Is there a complete gap above band 4 of a body-centred orthorhombic lattice with space group Iba2?

An atom in the infinite continuum has H = −∇² + V with

V = −3 cos x cos y + 4 sin 2x sin y cos z + sin 2z.

The coordinates are the phases bᵢ·r of the conventional cell's reciprocal basis, so ∇² = ∂x² + 1.5∂y² + 2∂z², with energies in units of ħ²b₁²/2m. Reciprocal vectors G = (h, j, l) have integer entries with h + j + l even, and |G|² = h² + 1.5j² + 2l². Bound Δ = min E₅(k) − max E₄(k), over the whole Brillouin zone of the primitive cell.

Bounds are rounded outwards (lower ones down, upper ones up), and squared distances are rounded up. Percentages and bounds on Δ come from the printed numbers, unless marked “before rounding” or “by slope”.

Term by term V ≥ −(3×1 + 4×1 + 1×1) = −8, and subdividing the cell proves V ≥ v = −5.02. Treated as separate oscillators (uncertified), the wells give Δ ≈ 3.2.

well at (in units of π) | per primitive cell | V | curvatures κ | quanta √(2κ) | lowest level
(0.22, 0.32, 0.87) | 4 | −5.01 | 5.05, 12.4, 14.4 | 3.18, 4.98, 5.37 | 1.76

Symmetry and time reversal leave 1/8 of the zone, a polyhedron with corners Γ = (0, 0, 0), (1, 0, 0), (1, 1/6, 0), (0, 5/6, 0), (1, 0, 1/4), (1/2, 1/2, 1/2), (0, 0, 3/4), (1, 1/6, 1/4), (0, 5/6, 1/4) and (0, 1/6, 3/4), where |k|² ≤ 7/6. Plane waves up to a cutoff give upper bounds. On the rest H(k) ≥ d(G) = (|G| − |k|max)² − 5.02. If every d exceeds 2.5, subtracting Σ V|G⟩⟨G|V/(d − 2.5) over them (Schur) gives a lower matrix, whose levels below 2.5 are lower bounds at every k. Where a coarse search puts the edges, the two matrices give:

G² up to | waves | least d | E₄ at Γ | E₅ at (1, 0, 0)
8 | 27 | (√9 − 1.08)² − 5.02 ≈ −1.3 | ≤ 1.607, no lower bound | ≤ 1.668, no lower bound
14.5 | 67 | (√15.5 − 1.08)² − 5.02 ≈ 3.1 | [0.963, 1.340] | [1.258, 1.511]
24 | 151 | (√25 − 1.08)² − 5.02 ≈ 10.3 | [1.2845, 1.2887] | [1.4515, 1.4589]
36 | 287 | (√38 − 1.08)² − 5.02 ≈ 20.8 | [1.28695, 1.28711] | [1.45472, 1.45497]

With 287 waves, the symmetry points and corners (not all listed) show that Δ ≤ 1.455 − 1.286 = 0.169:

k | levels for V = 0 | lower bands, roughly | E₄ | E₅
Γ | 0, 5/2 (×4) | −1.06, 0.64, 1.07 | [1.286, 1.288] | [1.631, 1.632]
(1/2, 1/2, 0) | 5/8 (×2), 21/8 (×6) | −0.88, 0.36, 0.53 | [1.165, 1.167] | [1.552, 1.553]
(1/2, 0, 1/2) | 3/4 (×2), 9/4 (×4) | −0.46, −0.46, 0.91 | [0.913, 0.914] | [1.906, 1.907]
(0, 1/2, 1/2) | 7/8 (×2), 15/8 (×4) | −0.43, −0.43, 0.81 | [0.812, 0.813] | [1.873, 1.874]
(1, 0, 0) | 1 (×2), 3/2 (×2), 2 (×2) | −0.72, 0.31, 0.41 | [0.694, 0.695] | [1.454, 1.455]

In between, use that H(k) − |k|² is affine in k. Cut the domain into nine cells and freeze the four lowest states of each centre. Their top Ritz value is at least E₄ and convex in k, so the corners prove E₄ ≤ 2.876:

corners (worst 6 cells) | top Ritz value there
Γ, (1, 1/6, 0), (0, 5/6, 0), (0, 5/6, 1/4) | 1.662, 2.876, 1.059, 1.116
Γ, (1, 0, 1/4), (0, 0, 3/4), (0, 1/6, 3/4) | 1.858, 2.286, 1.251, 1.244
Γ, (1, 1/6, 0), (1/2, 1/2, 1/2), (0, 5/6, 1/4) | 1.746, 2.108, 1.103, 1.698
Γ, (1, 0, 0), (1, 1/6, 0), (1, 1/6, 1/4) | 2.040, 0.754, 0.744, 0.848
Γ, (1, 0, 0), (1, 0, 1/4), (1, 1/6, 1/4) | 2.028, 0.745, 0.828, 0.873
Γ, (1/2, 1/2, 1/2), (0, 5/6, 1/4), (0, 1/6, 3/4) | 1.992, 1.048, 1.457, 1.628

For E₅, cut the domain afresh, and in each cell add to the lower matrix a large multiple of the projector on the centre's four lowest states. That has rank four, so the least eigenvalue μ is still at most E₅. For any point c, μ − |k − c|² is concave in k, so its least value at the corners bounds the whole cell. With rounded entries this gives E₅ ≥ 0.693:

corners (worst 6 cells) | μ there | c | squared distance to c | least difference
Γ, (1, 1/6, 0), (0, 5/6, 0), (0, 5/6, 1/4) | 1.522, 0.885, 1.424, 1.880 | (0.66, 0.39, 0) | 0.664, 0.191, 0.731, 0.856 | 0.693
Γ, (1, 1/6, 0), (1/2, 1/2, 1/2), (0, 5/6, 1/4) | 1.420, 1.184, 2.173, 1.493 | (0.54, 0.4, 0.09) | 0.548, 0.310, 0.353, 0.625 | 0.868
Γ, (1, 1/6, 0), (1/2, 1/2, 1/2), (1, 1/6, 1/4) | 1.414, 1.258, 1.404, 2.122 | (0.55, 0.21, 0.14) | 0.408, 0.245, 0.388, 0.230 | 1.006
Γ, (1, 0, 1/4), (1/2, 1/2, 1/2), (0, 1/6, 3/4) | 1.327, 1.649, 2.165, 1.569 | (0.25, 0.05, 0.3) | 0.247, 0.572, 0.447, 0.488 | 1.077
Γ, (1/2, 1/2, 1/2), (0, 5/6, 1/4), (0, 1/6, 3/4) | 1.331, 2.204, 1.591, 1.544 | (0, 0.25, 0.28) | 0.251, 0.441, 0.513, 0.453 | 1.078
Γ, (1, 0, 1/4), (1/2, 1/2, 1/2), (1, 1/6, 1/4) | 1.377, 2.040, 1.433, 2.131 | (0.24, 0.24, 0.24) | 0.260, 0.665, 0.305, 0.586 | 1.117

Conversely, E₄ ≥ 1.28695 at Γ and E₅ ≤ 1.45497 at (1, 0, 0), so Δ ≤ 0.16802. The slack is the distance to that, as a share of its size. Now bisect the worst cell repeatedly, each half keeping its parent's bound if that is better. Here the corner values and distances aren't rounded. For comparison, the last column uses only that √(E + 5.02) has slope at most 1 in k, with at least as many cells.

cells | max E₄ ≤ | min E₅ ≥ | Δ ≥ | slack | time | Δ ≥, by slope
9 + 9 | 2.876 | 0.694 | −2.182 | 1399% | 1.5 s | −7.820
40 + 40 | 1.714 | 1.264 | −0.450 | 368% | 8.9 s | −5.083
200 + 200 | 1.330 | 1.436 | 0.106 | 37% | 54 s | −2.309
800 + 800 | 1.28720 | 1.45471 | 0.16751 | 0.30% | 240 s | −1.113

So 0.16751 ≤ Δ ≤ 0.16802, and the gap is complete. Before rounding, the cutoff's uncertainty in the two levels behind the upper bound makes up 80% of this interval. Discarding the cells whose bounds rule them out puts the minimum within 0.3 of (1, 0, 0), up to symmetry. The oscillator estimate is about 19 times the gap.

The same proof at other depths gives:

V scaled by | max E₄ | min E₅ | Δ
0.25 | [2.576, 2.650] | [1.669, 1.680] | [−0.981, −0.896]
0.5 | [2.233, 2.287] | [1.891, 1.905] | [−0.396, −0.328]
0.75 | [1.812, 1.858] | [1.727, 1.746] | [−0.131, −0.066]
1 | [1.28695, 1.28720] | [1.45471, 1.45497] | [0.16751, 0.16802]

The gap opens between 0.75 and 1 times this depth.